Eight impenetrable particles of unequal masses

Point particles of masses 3, 3, 1, 1, 1, 3, 3 and 3 keep that order in a hard box of length 1. H = −Σ(1/mᵢ)∂ᵢ², and ψ vanishes at every contact, so this is a billiard in an 8-simplex. Bound its ground energy E, in units of π².

Bounds are rounded outwards (lower ones down, upper ones up). Percentages come from the printed bounds.

Equal masses m are free fermions with E = 204/m, and adding mass lowers E, so 68 ≤ E ≤ 204.

Let s₀, …, s₈ be the gaps. Their product φ is positive, and its local energy Hφ/φ, whose minimum is a lower bound (Barta), is 2/(3s₀s₁) + 2/(3s₁s₂) + 2/(s₂s₃) + 2/(s₃s₄) + 2/(s₄s₅) + 2/(3s₅s₆) + 2/(3s₆s₇) + 2/(3s₇s₈). Apply AM–GM with the weights (7, 4, 8, 7, 8, 4, 5, 6)/49. The resulting monomial is least at s = (7, 11, 12, 15, 15, 12, 9, 11, 6)/98, so π²E ≥ 8×49³/(6⁶·7¹⁴·8¹⁶·9⁹·11²²·12³²·15³⁵·18⁶·21⁷)^(1/49), or E ≥ 65.68.

Dropping the kinetic energy of every (k + 1)-th particle turns it into a wall that may stand anywhere. A block between walls costs e/length², and by Hölder the blocks together cost at least (Σ∛e)³. Unequal blocks are triangles and tetrahedra, certified by finite elements. Their e and all cube roots are rounded down.

k | frozen particles | blocks' masses and e | cost
1 | 1, 3, 5, 7 | (3) 1/3; (1) 1; (3) 1/3; (3) 1/3 | (0.693 + 1 + 0.693 + 0.693)³ ≥ 29.18
1 | 2, 4, 6, 8 | (3) 1/3; (1) 1; (1) 1; (3) 1/3 | (0.693 + 1 + 1 + 0.693)³ ≥ 38.82
2 | 1, 4, 7 | (3, 1) 3.111; (1, 3) 3.111; (3) 1/3 | (1.459 + 1.459 + 0.693)³ ≥ 47.08
2 | 2, 5, 8 | (3) 1/3; (1, 1) 5; (3, 3) 5/3 | (0.693 + 1.709 + 1.185)³ ≥ 46.15
2 | 3, 6 | (3, 3) 5/3; (1, 1) 5; (3, 3) 5/3 | (1.185 + 1.709 + 1.185)³ ≥ 67.86
3 | 1, 5 | (3, 1, 1) 10.12; (3, 3, 3) 14/3 | (2.163 + 1.671)³ ≥ 56.35
3 | 2, 6 | (3) 1/3; (1, 1, 1) 14; (3, 3) 5/3 | (0.693 + 2.410 + 1.185)³ ≥ 78.84
3 | 3, 7 | (3, 3) 5/3; (1, 1, 3) 10.12; (3) 1/3 | (1.185 + 2.163 + 0.693)³ ≥ 65.98
3 | 4, 8 | (3, 3, 1) 7.330; (1, 3, 3) 7.330 | (1.942 + 1.942)³ ≥ 58.59

Each particle moves in k of its k + 1 rows, so E ≥ 29.18 + 38.82 ≥ 68.00, E ≥ (47.08 + 46.15 + 67.86)/2 ≥ 80.54 and E ≥ (56.35 + 78.84 + 65.98 + 58.59)/3 ≥ 86.58. From above, try Πsᵃ, with a power a for each gap.

gap | adjacent Σ1/m | a | Σ(1/m)/(2a − 1) | mean s
s₀ | 1/3 | 1 | 1/3 | 3/33.5 = 0.090
s₁ | 1/3 + 1/3 = 2/3 | 5/4 | 4/9 | 3.5/33.5 = 0.104
s₂ | 1/3 + 1 = 4/3 | 3/2 | 2/3 | 4/33.5 = 0.119
s₃ | 1 + 1 = 2 | 7/4 | 4/5 | 4.5/33.5 = 0.134
s₄ | 1 + 1 = 2 | 7/4 | 4/5 | 4.5/33.5 = 0.134
s₅ | 1 + 1/3 = 4/3 | 3/2 | 2/3 | 4/33.5 = 0.119
s₆ | 1/3 + 1/3 = 2/3 | 5/4 | 4/9 | 3.5/33.5 = 0.104
s₇ | 1/3 + 1/3 = 2/3 | 5/4 | 4/9 | 3.5/33.5 = 0.104
s₈ | 1/3 | 1 | 1/3 | 3/33.5 = 0.090

With Σ(2a + 1) = 33.5 and the fourth column's sum, Dirichlet's integral gives π²E ≤ 32.5×31.5×(74/15)/4. A polynomial factor improves on it:

degree | terms | E ≤ | excess over 86.58 | time
0 | 1 | 128.0 | 48% | 6 ms
1 | 9 | 125.6 | 45% | 7 ms
2 | 45 | 117.1 | 35% | 10 ms
3 | 165 | 113.5 | 31% | 50 ms

So 86.58 ≤ E ≤ 113.5, where the lower bound is that of k = 3. The last trial state has the mean gaps (0.080, 0.100, 0.125, 0.145, 0.145, 0.126, 0.100, 0.099, 0.080).